A particle in a convex heptagon

The vertices are A(2, 0), B(3, 0), C(6, 1), D(3, 3), E(2, 3), F(0, 2) and G(0, 1). Bound the lowest eigenvalue λ of the continuum −∇² with hard walls.

Bounds are rounded outwards (lower ones down, upper ones up), and mean energies are rounded up. Gaps and errors come from the printed bounds.

Each side has a linear function d that vanishes on it, and a point's distance from it is d/|∇d|.

side | function | length | value at (5/2, 3/2) | length/distance
AB | d₁ = y | 1 | 3/2 | 2/3
BC | d₂ = 3y + 3 − x | √10 | 5 | 2
CD | d₃ = 15 − 2x − 3y | √13 | 11/2 | 26/11
DE | d₄ = 3 − y | 1 | 3/2 | 2/3
EF | d₅ = x + 4 − 2y | √5 | 7/2 | 10/7
FG | d₆ = x | 1 | 5/2 | 2/5
GA | d₇ = x + 2y − 2 | √5 | 7/2 | 10/7

The area is S = 11.5, the perimeter P = 14.240, and the last column adds up to Q = 8.9541. As d₁ + d₄ = 3, the inradius is R ≤ 3/(1 + 1) ≤ 1.500. With j = 2.4048255… the first zero of J₀, the classical inequalities for convex regions give:

name | inequality | bound
Hersch | λ ≥ (π/2R)² | 1.096
Makai | λ ≥ (πP/4S)² | 0.9458
Faber–Krahn | λ ≥ πj²/S | 1.579
Pólya–Szegő | λ ≤ j²Q/2S | 2.252
Pólya | λ ≤ (πP/2S)² | 3.784

Next, |∇ψ|² = (1/2)(∂xψ − ∂yψ)² + (1/2)(∂xψ + ∂yψ)². The longest chords in these directions are (5/2)×(1, −1) (between E and (9/2, 1/2)) and (7/3)×(1, 1) (between D and (2/3, 2/3)). On a chord t×v, the squared derivative along v costs at least π²/t², so λ ≥ π²(2/25 + 9/98) ≥ 1.695.

Barta's bound is the infimum of −∇²φ/φ for a positive φ. With φ = d₁^0.3 d₂^0.7 d₃^0.9 d₄^0.1 d₅^0.6 d₆^0.7 d₇^0.4 that ratio is

0.21/d₁² + 2.1/d₂² + 1.17/d₃² + 0.09/d₄² + 1.2/d₅² + 0.21/d₆² + 1.2/d₇² − 1.26/(d₁d₂) + 1.62/(d₁d₃) + 0.06/(d₁d₄) + 0.72/(d₁d₅) − 0.48/(d₁d₇) + 8.82/(d₂d₃) + 0.42/(d₂d₄) + 5.88/(d₂d₅) + 0.98/(d₂d₆) − 2.8/(d₂d₇) − 0.54/(d₃d₄) − 4.32/(d₃d₅) + 2.52/(d₃d₆) + 5.76/(d₃d₇) − 0.24/(d₄d₅) + 0.16/(d₄d₇) − 0.84/(d₅d₆) + 1.44/(d₅d₇) − 0.56/(d₆d₇).

Exact Bernstein coefficients on 24 triangles show it to be at least 1.32. At (2.2, 1.6), where d = (1.6, 5.6, 5.8, 1.4, 3, 2.2, 3.4), it is 1.331. This bound is below Faber–Krahn's.

Crouzeix–Raviart elements prove λ₂ ≥ 3.74, so Temple's bound is mean − variance/(3.74 − mean). The trial states are d₁d₂d₃d₄d₅d₆d₇ times a polynomial. The mean energy and variance below belong to the polynomial that is best for Temple, and Rayleigh's upper bound has its own.

degree | terms | mean | variance | Temple | Rayleigh | gap/Rayleigh | time
0 | 1 | 2.652 | 6.73 | no bound | 2.652 | – | 5 ms
1 | 3 | 2.209 | 3.89 | no bound | 2.193 | – | 6 ms
2 | 6 | 2.097 | 3.287 | 0.096 | 2.027 | 95% | 7 ms
4 | 15 | 2.049 | 2.712 | 0.445 | 1.949 | 77% | 10 ms
6 | 28 | 2.027 | 2.221 | 0.730 | 1.927 | 62% | 20 ms
8 | 45 | 2.0112 | 1.8624 | 0.933 | 1.9193 | 51% | 30 ms

Lehmann–Goerisch with 1156 quintic finite-element functions gives 1.913572 ≤ λ ≤ 1.913574. Measured from the latter, Temple's error at degree 8 is about 170 times Rayleigh's. At B, with 161.6°, ψ grows as r^1.11, but these polynomials as r².